The dipole moment μ_z of SiCl₂ from energy bounds alone

SiCl₂ lies in the yz plane, with z pointing from Si along the bisector of its two equal bonds. It has Si–Cl = 2.11 Å and ∠ClSiCl = 102°. Ĥ is the Coulomb Hamiltonian of 14 electrons (34 more are frozen) in 10 orbitals: 9a₁² 7b₂² 10a₁² 3b₁² 2a₂² 8b₂² 11a₁² of Hartree–Fock (RHF) in cc-pVDZ, and the 3 virtual combinations closest to the STO-3G space. Its rounded integrals define a finite-basis problem, not the continuum one. Energies are in mEh, with totals counted from E(RHF) = −1208.007 Eh. The Fock levels are 9a₁ −674 (55% on Cl), 7b₂ −547 (82% on Cl), 10a₁ −514 (88% on Cl), 3b₁ −502 (90% on Cl), 2a₂ −471 (100% on Cl), 8b₂ −457 (100% on Cl), 11a₁ −380 (62% on Si), 4b₁ 90 (90% on Si), 12a₁ 266 (70% on Si) and 9b₂ 268 (77% on Si). Percentages are uncertified weights of orbitals on sets of like atoms and, below, of vectors in excitations i → a of the RHF determinant (only the largest are listed).

ψ is the lowest of 1294 ¹A₁ states (in C₂v), and A is the dipole moment μ_z, Σqz over all charges q, about the centre of nuclear charge (in D). Operators are projected on these states. Enclose ⟨A⟩ in ψ from the concavity of the lowest energy of Ĥ + λA, using a sharp floor under the second level and these trial states, found anew at each λ in fixed orbitals: Ritz vectors in the Hartree–Fock determinant's Krylov spaces. Bounds are rounded outwards. Widths are taken from the printed bounds; other table entries, intermediate steps and diagnostics use unrounded values.

As exceptions, the worked example's bounds on ⟨A⟩, its δ, each λ* and ratios quoted in the text come from the printed numbers. The Ritz bound U is rounded up, and Temple's L down.

Shell by shell, RHF gives 2.719 (frozen electrons) + 2×0.379 (9a₁) − 2×1.271 (7b₂) − 2×0.806 (10a₁) − 2×1.284 (3b₁) − 2×1.656 (2a₂) − 2×1.606 (8b₂) + 2×4.109 (11a₁) ≈ −1.55. A's spectrum lies between A₋ = −16.9 and A₊ = 29.9. With ψ as a trial state, the lowest ¹A₁ level of Ĥ + λ(A + 1.6) obeys E₀(λ) ≤ E₀(0) + λ(⟨A⟩ + 1.6). So ⟨A⟩ is enclosed by a Ritz bound U ≥ E₀(0) and Temple's L = E − σ²/(β − E) ≤ E₀(±λ), where E and σ are a trial state's mean energy and spread. β is the second level (at λ = 0, 79% 3b₁ → 4b₁) rounded down, and is proved by an untimed Cholesky factorization after lifting the lowest state. λ is in mEh per D.

Krylov 6 (6 functions) has U = −37.986. At λ = 5, L = −38.2506 − 20.037²/(298 + 38.2506) ≈ −39.445, so ⟨A⟩ ≥ −1.6 + (−39.445 + 37.986)/5 ≈ −1.90. At λ = −5, L = −40.3229 − 16.201²/(271 + 40.3229) > −41.167, so ⟨A⟩ ≤ −1.6 + (−37.986 + 41.167)/5 ≈ −0.96.
λ | E | σ | β | L | ⟨A⟩
−20 | −62.758 | 22.2 | 211 | −64.552 | ≤ −0.27
−10 | −45.233 | 17.5 | 253 | −46.265 | ≤ −0.77
−5 | −40.323 | 16.2 | 271 | −41.167 | ≤ −0.96
−2 | −38.611 | 16.3 | 280 | −39.443 | ≤ −0.87
−1 | −38.247 | 16.5 | 283 | −39.095 | ≤ −0.49
0 | −37.986 | 16.8 | 286 | −38.861 | –
1 | −37.830 | 17.3 | 289 | −38.743 | ≥ −2.36
2 | −37.777 | 17.8 | 291 | −38.744 | ≥ −1.98
5 | −38.251 | 20.0 | 298 | −39.445 | ≥ −1.90
10 | −41.180 | 25.0 | 305 | −42.991 | ≥ −2.11
20 | −55.343 | 37.2 | 296 | −59.278 | ≥ −2.67

Summed over excited states, the uncertified curvature −E₀″(0) is χ = 2×2.72²/389 (74% 11a₁ → 12a₁) + 2×1.17²/569 (69% 10a₁ 11a₁ → 4b₁²) + 2×3.75²/580 (63% 7b₂ → 9b₂) + 2×1.19²/668 (50% 9a₁ → 12a₁) + … ≈ 0.107. If the uncertainty δ = U − L(0) = 0.875 and χ stayed constant, ±λ would give a width of 2δ/λ + χλ, which is least, 0.87, at λ* = √(1.750/0.107) ≈ 4.0. Of the actual 0.94, rounding aside, about 57% comes from curvature, 35% from the errors of L and the rest from the error of U. Upper bounds E cannot replace L: doing so at λ = ±0.05 would claim [−1.3938, −1.3886], and miss the true −1.3973.

For each trial space, trying round λ in a range set by λ*, the excitation gap and A's spread, and with the width in units of 0.155, the distance from RHF's −1.552 to the uncertified true −1.397:
trial | dimension | ms each | δ | λ* | best λ tried | lower | upper | width
RHF | 1 | <0.1 | 140 | 51 | ±20 | −11 | 11 | 140
Krylov 2 | 2 | 3 | 23 | 21 | ±20 | −4.3 | 1.4 | 37
Krylov 4 | 4 | 6 | 3.9 | 8.5 | ±10 | −2.6 | −0.4 | 14
Krylov 6 | 6 | 10 | 0.88 | 4.0 | ±5 | −1.90 | −0.96 | 6.1
Krylov 8 | 8 | 14 | 0.16 | 1.7 | ±2 | −1.60 | −1.21 | 2.5
Krylov 12 | 12 | 21 | 0.0031 | 0.24 | ±0.2 | −1.424 | −1.370 | 0.35
Krylov 16 | 16 | 28 | 0.00011 | 0.045 | ±0.05 | −1.4021 | −1.3925 | 0.062

From Krylov 6 to Krylov 16, δ shrinks 8000-fold and the width 98-fold. The RHF value, −1.551796, is first excluded by Krylov 12, and Krylov 16 proves that correlation in this space raises ⟨A⟩ by 0.1496 to 0.1593 D. ⟨A⟩ is negative, as Krylov 4 is the first to prove. Of the uncertified shift, 0.155, changes of occupation (chiefly 9a₁ −0.017, 11a₁ −0.039, 4b₁ +0.044, 12a₁ +0.019 and 9b₂ +0.022) supply 0.161. The other −0.006 is off-diagonal, A_pq times the density matrix, with its largest terms from 3b₁–4b₁ (2×1.61×0.0439 ≈ 0.14), 9a₁–11a₁ (2×3.60×(−0.0137) ≈ −0.099) and 11a₁–12a₁ (2×2.33×(−0.0207) ≈ −0.096).

Varying ∠ClSiCl, with new orbitals but λ kept near its best value above, Krylov 16 gives:
∠ClSiCl | RHF value | β − U | δ | λ | lower | upper
90° | −2.13 | 324 | 8.5×10⁻⁵ | ±0.05 | −1.9122 | −1.9024
102° | −1.55 | 324 | 0.00011 | ±0.05 | −1.4021 | −1.3925
120° | −0.71 | 303 | 0.00025 | ±0.1 | −0.688 | −0.673
140° | 0.07 | 230 | 0.0016 | ±0.2 | −0.116 | −0.083
160° | 0.38 | 179 | 0.0054 | ±0.2 | −0.061 | 0.011

So ⟨A⟩ rises at each step from 90° to 160°.